Spin-polarized electrons in a Landau level at ν = 2/5 with V₁, V₃ and V₅ repulsion: bounds in the thermodynamic limit

Spin-polarized electrons are restricted to a Landau level of the infinite plane, at filling ν = 2/5. Pairs of relative angular momentum m have the energies V₁ = 1, V₃ = 0.5 and V₅ = 0.5, and the others none. The magnetic length is 1. Bound e, the least energy per particle of a translation-invariant state.

Bounds are rounded outwards (lower ones down, upper ones up). Gaps come from the printed numbers.

Uniform Hartree–Fock has e₀ = 2ν Σ V_m = 1.6. Fourier components b_G of the local filling add Σ b_G² U(G)/(2ν), where U = 4 Σ V_m L_m(G²) exp(−G²/2) = (8 − 20 G² + 13 G⁴ − (11/3) G⁶ + (5/12) G⁸ − (1/60) G¹⁰) exp(−G²/2). These periodic states (the crystals are triangular), averaged over translations, bound e from above. Each shows its first shells with |b_G| > 0.002, with U at the unrounded G, and r collects the other shells and the rounding.
Stripes of wave number 1.15, G ≈ 1.15, 2.30, 3.45: e₀ + (5/4)·[2·0.303²·(−1.542) + 2·0.094²·(−1.388) + 2·0.062²·(−0.494) + r] ≤ 1.206, with r ≈ −0.004.
Electron crystal, G ≈ 1.70, 2.95, 3.41: e₀ + (5/4)·[6·0.193²·(−0.949) + 6·0.048²·(−0.517) + 6·0.018²·(−0.468) + r] ≤ 1.325, with r ≈ −0.0005.
Two-electron bubbles, G ≈ 1.20, 2.09, 2.41: e₀ + (5/4)·[6·0.177²·(−1.506) + 6·0.012²·(−1.317) + 6·0.042²·(−1.318) + r] ≤ 1.204, with r ≈ −0.019.
Three-electron bubbles, G ≈ 0.98, 1.70, 1.97: e₀ + (5/4)·[6·0.174²·(−1.326) + 6·0.019²·(−0.949) + 6·0.047²·(−1.188) + r] ≤ 1.238, with r ≈ −0.031.

The pair projector on m has the Fourier transform 4π L_m(q²) exp(−q²/2), with Laguerre's L_m. A positive-definite interaction costs at least its Hartree energy less its self-energy, which for that projector is ν − (−1)^m per particle. Pairs with even m don't occur, so their energies can be changed freely, and the others can be lowered. So use any pair energies w_m with w_m ≤ V_m for odd m and P(x) = Σ w_m L_m(x) ≥ 0 for x = q² ≥ 0. Then e ≥ −(3/5) Σ_even w_m + (7/5) Σ_odd w_m.
With w₀, …, w₄ = 1.85, 1, 0.715, 0.372, 0.186, Σ w_m L_m(x) = 4.123 − 4.29 x + 2.947 x²/2! − 1.116 x³/3! + 0.186 x⁴/4!. An exact root count shows P ≥ 0, with local minima of 0.00022 at q ≈ 1.55 and 0.00022 at q ≈ 3.10. So e ≥ (−3/5)·2.751 + (7/5)·1.372 ≥ 0.270.
With w₀, …, w₆ = 1.613, 1, 0.78, 0.5, 0.37, 0.211, 0.105, Σ w_m L_m(x) = 4.579 − 7.225 x + 8.185 x²/2! − 6.19 x³/3! + 3 x⁴/4! − 0.841 x⁵/5! + 0.105 x⁶/6!. An exact root count shows P ≥ 0, with local minima of 0.00088 at q ≈ 1.33, 0.0044 at q ≈ 2.51 and 0.84 at q ≈ 3.99. So e ≥ (−3/5)·2.868 + (7/5)·1.711 ≥ 0.674.

The table gives the best such bound, with w_m to six places, as more m are used, so its rows are separate certificates that can beat the more coarsely rounded working above. It also describes the dual optimum (uncertified): the rings where P = 0, which carry all its structure factor, and its pairs per particle in each channel, which would be 4/5 without correlations.
m ≤ | e ≥ | gap | first rings, q | pairs, m = 1, 3, … | time
0 | 0.000 | 304% | – | – | 9 ms
2 | 0.000 | 304% | – | – | 0.1 s
4 | 0.270 | 236% | 1.55, 3.10 | 0.27, 0 | 0.6 s
6 | 0.677 | 133% | 1.33, 2.51, 3.99 | 0.42, 0.52, 0 | 0.3 s
8 | 0.677 | 133% | 1.33, 2.51, 3.99 | 0.42, 0.51, 0, 3.41 | 0.5 s
12 | 0.692 | 129% | 1.34, 2.45, 3.31 | 0.38, 0.63, 0, 3.11 | 0.4 s
20 | 0.711 | 124% | 1.29, 2.38, 2.63 | 0.44, 0.54, 0, 2.83 | 0.6 s
32 | 0.712 | 124% | 1.29, 2.35, 2.59 | 0.45, 0.53, 0, 2.83 | 1 s
So 0.712 ≤ e ≤ 1.204, with the lower bound from the row m ≤ 32, whose own certificate isn't printed. Gaps are shares of e₀ − 1.204 = 0.396, and include the trial state's error.

Other fillings, with m ≤ 20:
ν | e ≥ | e ≤ | best state tried
1/6 | 0.000 | 0.085 | electron crystal
1/4 | 0.052 | 0.521 | electron crystal
1/3 | 0.417 | 0.884 | two-electron bubbles
1/2 | 1.156 | 1.662 | three-electron bubbles